The order of the low levels of N₂¹²⁺ at R = 0.15 bohr

Two electrons move in the continuum around fixed nuclei: N(1) and N(2) are a distance R apart, where R = 0.15. In atomic units Ĥ = h₁ + h₂ + 1/r₁₂, with h = −∇²/2 − 7/r_N(1) − 7/r_N(2). Energies omit the nuclear repulsion, 49/0.15 ≈ 326.667. The point group is D∞h, of whose rotations about the z axis only multiples of 45° are used to sort the states. Levels are numbered 1¹Σg⁺, 2¹Σg⁺, … in each sector. How much of their order can be proved?

Bounds are rounded outwards (lower ones down, upper ones up). Gaps come from the printed numbers.

The states of h below −5.1 are counted by the eigenvalues above 1 of its Birman–Schwinger kernel. Expanding that in 1300 Sturmians, with a bound on the rest, shows that eigenvalue number 31 is at most 0.902, so there are only 30: 6×σg + 4×σu + 4×πu + 2×πg + 2×δg + δu + φu. Gaussian orbitals |i⟩ approximate those, and 2×σu + 2×πu + δg + πg + 2×σg more allow for correlation. Bounds on their residuals prove h ≥ Σ eᵢ|i⟩⟨i| − 5.1(1 − P), where P projects on all 42. These are the main ones used below, with their radius about the centre of charge and their e:

orbital | √⟨r²⟩ | e
1σg | 0.170 | −69.985
1σu | 0.342 | −27.964
1πu | 0.417 | −23.127
2σg | 0.550 | −20.539
2σu | 0.88 | −11.791
3σg | 0.79 | −11.050
1πg | 0.80 | −10.961
1δg | 0.81 | −10.745
2πu | 1.0 | −10.483
4σg | 1.2 | −9.664
3σu | 1.7 | −6.489

Without repulsion a configuration has its bare energy, the sum of its e. A state with an electron outside P is only known to lie above −69.985 − 5.1 = −75.085, a ceiling on every bound from these orbitals. Bazley's projection restores part of the repulsion: by Cauchy–Schwarz, 1/r₁₂ is at least the operator that is (Q r₁₂ Q)⁻¹ on a set Q of configurations and 0 elsewhere, so that replacement lowers every level. Here Q holds all 1764 products, and the true Ĥ in the same space gives upper bounds (13 s). Each gap is relative to the level's distance below the one-electron ion at −69.984.

level | leading configuration (uncertified) | its bare energy | lower | upper | gap
1¹Σg⁺ | (1σg)² over 99% | −69.985 − 69.985 = −139.970 | −134.383 | −133.951 | 0.68%
1³Σu⁺ | 1σg 1σu over 99% | −69.985 − 27.964 = −97.949 | −94.885 | −94.833 | 0.21%
1¹Σu⁺ | 1σg 1σu 99% | −69.985 − 27.964 = −97.949 | −93.972 | −93.714 | 1.1%
1³Πu | 1σg 1πu over 99% | −69.985 − 23.127 = −93.112 | −90.424 | −90.390 | 0.17%
1¹Πu | 1σg 1πu 99% | −69.985 − 23.127 = −93.112 | −90.012 | −89.885 | 0.64%
1³Σg⁺ | 1σg 2σg over 99% | −69.985 − 20.539 = −90.524 | −88.421 | −88.395 | 0.14%
2¹Σg⁺ | 1σg 2σg 99% | −69.985 − 20.539 = −90.524 | −88.091 | −87.966 | 0.70%
2³Σu⁺ | 1σg 2σu 99% | −69.985 − 11.791 = −81.776 | −80.333 | −80.305 | 0.27%
2¹Σu⁺ | 1σg 2σu 97% | −69.985 − 11.791 = −81.776 | −80.171 | −80.085 | 0.85%
2³Σg⁺ | 1σg 3σg 99% | −69.985 − 11.050 = −81.035 | −79.555 | −79.496 | 0.62%
3¹Σg⁺ | 1σg 3σg 99% | −69.985 − 11.050 = −81.035 | −79.543 | −79.479 | 0.67%
1³Πg | 1σg 1πg 99% | −69.985 − 10.961 = −80.946 | −79.481 | −79.427 | 0.57%
1¹Πg | 1σg 1πg 99% | −69.985 − 10.961 = −80.946 | −79.471 | −79.413 | 0.62%
1³Δg | 1σg 1δg 99% | −69.985 − 10.745 = −80.730 | −79.303 | −79.256 | 0.51%
1¹Δg | 1σg 1δg 99% | −69.985 − 10.745 = −80.730 | −79.296 | −79.246 | 0.54%
2³Πu | 1σg 2πu 98% | −69.985 − 10.483 = −80.468 | −79.165 | −79.144 | 0.23%
2¹Πu | 1σg 2πu 98% | −69.985 − 10.483 = −80.468 | −79.067 | −79.014 | 0.59%
3³Σg⁺ | 1σg 4σg 99% | −69.985 − 9.664 = −79.649 | −78.547 | −78.515 | 0.38%
4¹Σg⁺ | 1σg 4σg 98% | −69.985 − 9.664 = −79.649 | −78.455 | −78.387 | 0.81%
3³Σu⁺ | 1σg 3σu 99% | −69.985 − 6.489 = −76.474 | −75.660 | −75.602 | 1.0%
3¹Σu⁺ | 1σg 3σu 98% | −69.985 − 6.489 = −76.474 | −75.602 | −75.500 | 1.8%

The same calculation puts every other level at −75.366 or above, so exactly 7·1 + 4·2 + 6·3 + 4·6 = 57 states lie lower, counting each level's spin and spatial degeneracy. The proved order is 1¹Σg⁺ < 1³Σu⁺ < 1¹Σu⁺ < 1³Πu < 1¹Πu < 1³Σg⁺ < 2¹Σg⁺ < 2³Σu⁺ < 2¹Σu⁺ < {2³Σg⁺, 3¹Σg⁺, 1³Πg, 1¹Πg} < {1³Δg, 1¹Δg} < 2³Πu < 2¹Πu < 3³Σg⁺ < 4¹Σg⁺ < {3³Σu⁺, 3¹Σu⁺}, with chains of overlapping enclosures in braces. Within braces, 2³Σg⁺ lies below 1³Πg and 1¹Πg; 3¹Σg⁺ lies below 1¹Πg.

Separate Temple–Lehmann bounds with correlated Gaussians narrow 1¹Σg⁺ to [−133.960635, −133.960622], 1³Σu⁺ to [−94.836491, −94.836043], 1¹Σu⁺ to [−93.724538, −93.724419] and 2¹Σg⁺ to [−87.98125, −87.98109].

Where one configuration makes up at least half of both a triplet and a singlet of the same symmetry, the best of these enclosures test Hund's rule. The means are those of the pure configuration in each spin:

configuration | levels | ⟨r₁₂⟩ | ⟨1/r₁₂⟩ | singlet − triplet | lower level
1σg 1σu | 1³Σu⁺, 1¹Σu⁺ | 0.377, 0.315 | 3.16, 4.42 | [1.111505, 1.112072] | triplet
1σg 1πu | 1³Πu, 1¹Πu | 0.430, 0.394 | 2.77, 3.36 | [0.378, 0.539] | triplet
1σg 2σg | 1³Σg⁺, 2¹Σg⁺ | 0.540, 0.531 | 2.16, 2.63 | [0.41375, 0.43991] | triplet
1σg 2σu | 2³Σu⁺, 2¹Σu⁺ | 0.842, 0.836 | 1.50, 1.73 | [0.134, 0.248] | triplet
1σg 3σg | 2³Σg⁺, 3¹Σg⁺ | 0.751, 0.750 | 1.58, 1.60 | [−0.047, 0.076] | undecided
1σg 1πg | 1³Πg, 1¹Πg | 0.759, 0.758 | 1.56, 1.58 | [−0.044, 0.068] | undecided
1σg 1δg | 1³Δg, 1¹Δg | 0.778, 0.777 | 1.51, 1.53 | [−0.040, 0.057] | undecided
1σg 2πu | 2³Πu, 2¹Πu | 0.947, 0.941 | 1.35, 1.50 | [0.077, 0.151] | triplet
1σg 4σg | 3³Σg⁺, 4¹Σg⁺ | 1.10, 1.10 | 1.15, 1.27 | [0.060, 0.160] | triplet
1σg 3σu | 3³Σu⁺, 3¹Σu⁺ | 1.56, 1.56 | 0.856, 0.941 | [0.000, 0.160] | undecided